A lower bound worked in full for HAlF, (3e, 3o)

The model geometry is Cs, with these bond lengths in Å: Al–F 1.67; Al–H 1.61. Angle: H–Al–F 116°. H is the Coulomb Hamiltonian of 3 electrons in the 3 natural orbitals of a ²A′ CASSCF/def2-SVP solution, with 10 inner orbitals (9 a′, 1 a″) kept full.

Orbitals (Cs labels; main atomic weights; outer means beyond the valence shells):
1 (a″): F 2pπ
2 (a′): on Al; Al 3p 48%, Al 3s 42%
3 (a″): outer F p

With E_pq = Σ_σ a†_pσ a_qσ, and leaving out the constant energy of the nuclei and inner orbitals, H = Σ h_pq E_pq + ½ Σ (pq|rs)(E_pq E_rs − δ_qr E_ps). The integrals below, rounded to whole millihartrees (mEh), define this finite model, whose lower bounds say nothing about the continuum. Those not related to them by permutation symmetry are zero.
h₁₁ = −1672, h₂₂ = −795, h₃₃ = −325, h₁₃ = 251
(11|11) = 829, (22|22) = 373, (33|33) = 614, (11|22) = 235, (11|33) = 690, (22|33) = 242
(12|12) = 2, (13|13) = 183, (23|23) = 6
(11|13) = −245, (12|23) = 1, (13|22) = −1, (13|33) = −188

Enclose its lowest doublet energy E by a trial state and a certificate short enough to check.

Energy bounds are rounded outwards (lower ones down, upper ones up), and floors on eigenvalues and the certificate's constant are rounded down. Gaps come from the printed energies.

The determinant Φ with occupations |210⟩ has E₀ = 2h₁₁ + h₂₂ + (11|11) + 2(11|22) − (12|12) = −2842. These orthogonal functions have its spin:
E₃₁²Φ/2, with coupling to Φ (13|13) = 183, lies −2h₁₁ + 2h₃₃ − (11|11) + (33|33) − 2(11|22) + 2(22|33) + (12|12) − (23|23) = 2489 above it
On Φ and these, H − E₀ has the lower triangle [0; 183, 2489]. The coefficients 1, −0.07 give E ≤ −2842 − 13.4239/1.0049 ≤ −2855.35. Full CI, which is numerically exact, gives E ≤ −2855.384, so the correlation energy E₀ − E is 13.384 mEh.

On 3 electrons, H is a sum over pairs of K = (h + h′)/2 + v, where h and h′ act on the pair's two electrons and v is their repulsion. A doublet has on average 1.5 singlet and 1.5 triplet pairs. Each costs at least K's lowest eigenvalue for its spin (the D condition). The normalized pair 11 has 2×(−1672)/2 + 829 = −843.0, and 12 has (−1672 − 795)/2 + 235 ± 2. Here are K's blocks, as rounded lower triangles, each with a floor on its eigenvalues that was proved by exact elimination.
Singlet 11, 13, 22, 33: [−843.0; −169.0, −125.5; 2.0, 1.4, −422.0; 183.0, −88.4, 6.0, 289.0] ≥ −902.5
Singlet 12, 23: [−996.5; 125.5, −312.0] ≥ −1018.8
Triplet 12, 23: [−1000.5; −123.5, −324.0] ≥ −1022.4
Triplet 13: −491.5
So E ≥ −1.5×1018.8 − 1.5×1022.4 = −3061.8, a gap of 1542% of the correlation energy.

Holes give the Q condition. The full shell has the Fock elements F₁₁ = −1672 + 829 + 2×235 − 2 + 2×690 − 183 = 822, F₂₂ = −795 + 373 + 2×235 − 2 + 2×242 − 6 = 524, F₃₃ = −325 + 614 + 2×690 − 183 + 2×242 − 6 = 1964 and F₁₃ = −185, and the energy tr(h + F) = 518. Its 3 holes have −F for h and the same repulsion, and form 1.5 singlet and 1.5 triplet pairs.
Singlet 11, 13, 22, 33: [7.0; −215.7, −520.0; 2.0, 1.4, −151.0; 183.0, −135.1, 6.0, −1350.0] ≥ −1387.8
Singlet 12, 23: [−436.0; 92.5, −996.0] ≥ −1010.9
Triplet 12, 23: [−440.0; −90.5, −1008.0] ≥ −1022.1
Triplet 13: −886.0
So E ≥ 518 − 1.5×1387.8 − 1.5×1022.1 ≥ −3096.9, a gap of 1805%.

Subtracting squares first does better. Let γ_pq = ⟨E_pq⟩ and Γ_pq,rs = Σ_στ ⟨a†_pσ a†_qτ a_sτ a_rσ⟩ = Γ_qp,sr = Γ_rs,pq in a real state, so that ⟨H⟩ = Σ h_pq γ_pq + ½ Σ (pr|qs) Γ_pq,rs. ‖B‖² is ⟨B†B⟩ summed over any spin components, P†_pq = a†_p↑a†_q↓ + a†_q↑a†_p↓ (one term if p = q), and σ_pq = a†_p σ a_q with Pauli's matrices.
s₁ = ‖P†₁₁ − 0.54P†₁₃ + 0.07P†₃₃‖² = 1.5881 − 1.2916γ₁₁ − 0.2965γ₃₃ + 1.1556γ₁₃ + 0.5Γ₁₁,₁₁ + 0.2916Γ₁₃,₁₃ + 0.2916Γ₁₃,₃₁ + 0.00245Γ₃₃,₃₃ − 1.08Γ₁₁,₁₃ + 0.07Γ₁₁,₃₃ − 0.0756Γ₁₃,₃₃
s₂ = ‖σ₁₃ − 0.07σ₃₁‖² = 0.0147γ₁₁ + 3γ₃₃ − 2.0098Γ₁₃,₁₃ − 1.0049Γ₁₃,₃₁ + 0.42Γ₁₁,₃₃
s₃ = ‖P†₁₃ + 0.54P†₁₁ + 0.04P†₃₃‖² = 2.2932 − 1.2916γ₁₁ − 1.0016γ₃₃ − 1.16γ₁₃ + 0.1458Γ₁₁,₁₁ + Γ₁₃,₁₃ + Γ₁₃,₃₁ + 0.0008Γ₃₃,₃₃ + 1.08Γ₁₁,₁₃ + 0.0216Γ₁₁,₃₃ + 0.08Γ₁₃,₃₃

In ⟨H⟩ − 530.4s₁ − 252.9s₂ − 110.7s₃, these coefficients change:
constant: −1.5881×530.4 − 2.2932×110.7 ≥ −1096.19
γ₁₁: −1672 + 1.2916×530.4 − 0.0147×252.9 + 1.2916×110.7 ≈ −847.67
γ₃₃: −325 + 0.2965×530.4 − 3×252.9 + 1.0016×110.7 ≈ −815.56
γ₁₃: 502 − 1.1556×530.4 + 1.16×110.7 ≈ 17.48
Γ₁₁,₁₁: 414.5 − 0.5×530.4 − 0.1458×110.7 ≈ 133.16
Γ₁₃,₁₃: 690 − 0.2916×530.4 + 2.0098×252.9 − 110.7 ≈ 932.91
Γ₁₃,₃₁: 183 − 0.2916×530.4 + 1.0049×252.9 − 110.7 ≈ 171.77
Γ₃₃,₃₃: 307 − 0.00245×530.4 − 0.0008×110.7 ≈ 305.61
Γ₁₁,₁₃: −490 + 1.08×530.4 − 1.08×110.7 ≈ −36.72
Γ₁₁,₃₃: 183 − 0.07×530.4 − 0.42×252.9 − 0.0216×110.7 ≈ 37.26
Γ₁₃,₃₃: −376 + 0.0756×530.4 − 0.08×110.7 ≈ −344.76
Sharing each, unrounded, among its equal moments gives new integrals, and a new K.
Singlet 11, 13, 22, 33: [−581.35; −19.79, 273.07; 2.00, 1.41, −422.00; 37.26, −237.60, 6.00, −204.34] ≥ −585.03
Singlet 12, 23: [−584.34; 4.37, −557.28] ≥ −585.03
Triplet 12, 23: [−588.34; −2.37, −569.28] ≥ −588.64
Triplet 13: at least −70.48
So E ≥ −1096.19 − 1.5×585.03 − 1.5×588.64 ≥ −2856.70, a gap of 9.8%, and with the short trial state −2856.70 ≤ E ≤ −2855.35.

What each square buys, with the weights optimized afresh each time:
square | E ≥ with those up to it | E ≥ with all but it
s₁ | −2866.3 | −3062
s₂ | −2856.8 | −2862.1
s₃ | −2856.7 | −2856.8

A semidefinite program over all squares of aa, a†a† and a†a (DQG) certifies −2855.392 (a gap of 0.060%, in 0.02 s). Adding T1 and T2′, the sums of two squares of cubic operators whose three-electron terms cancel, gives −2855.385 (exact but for rounding).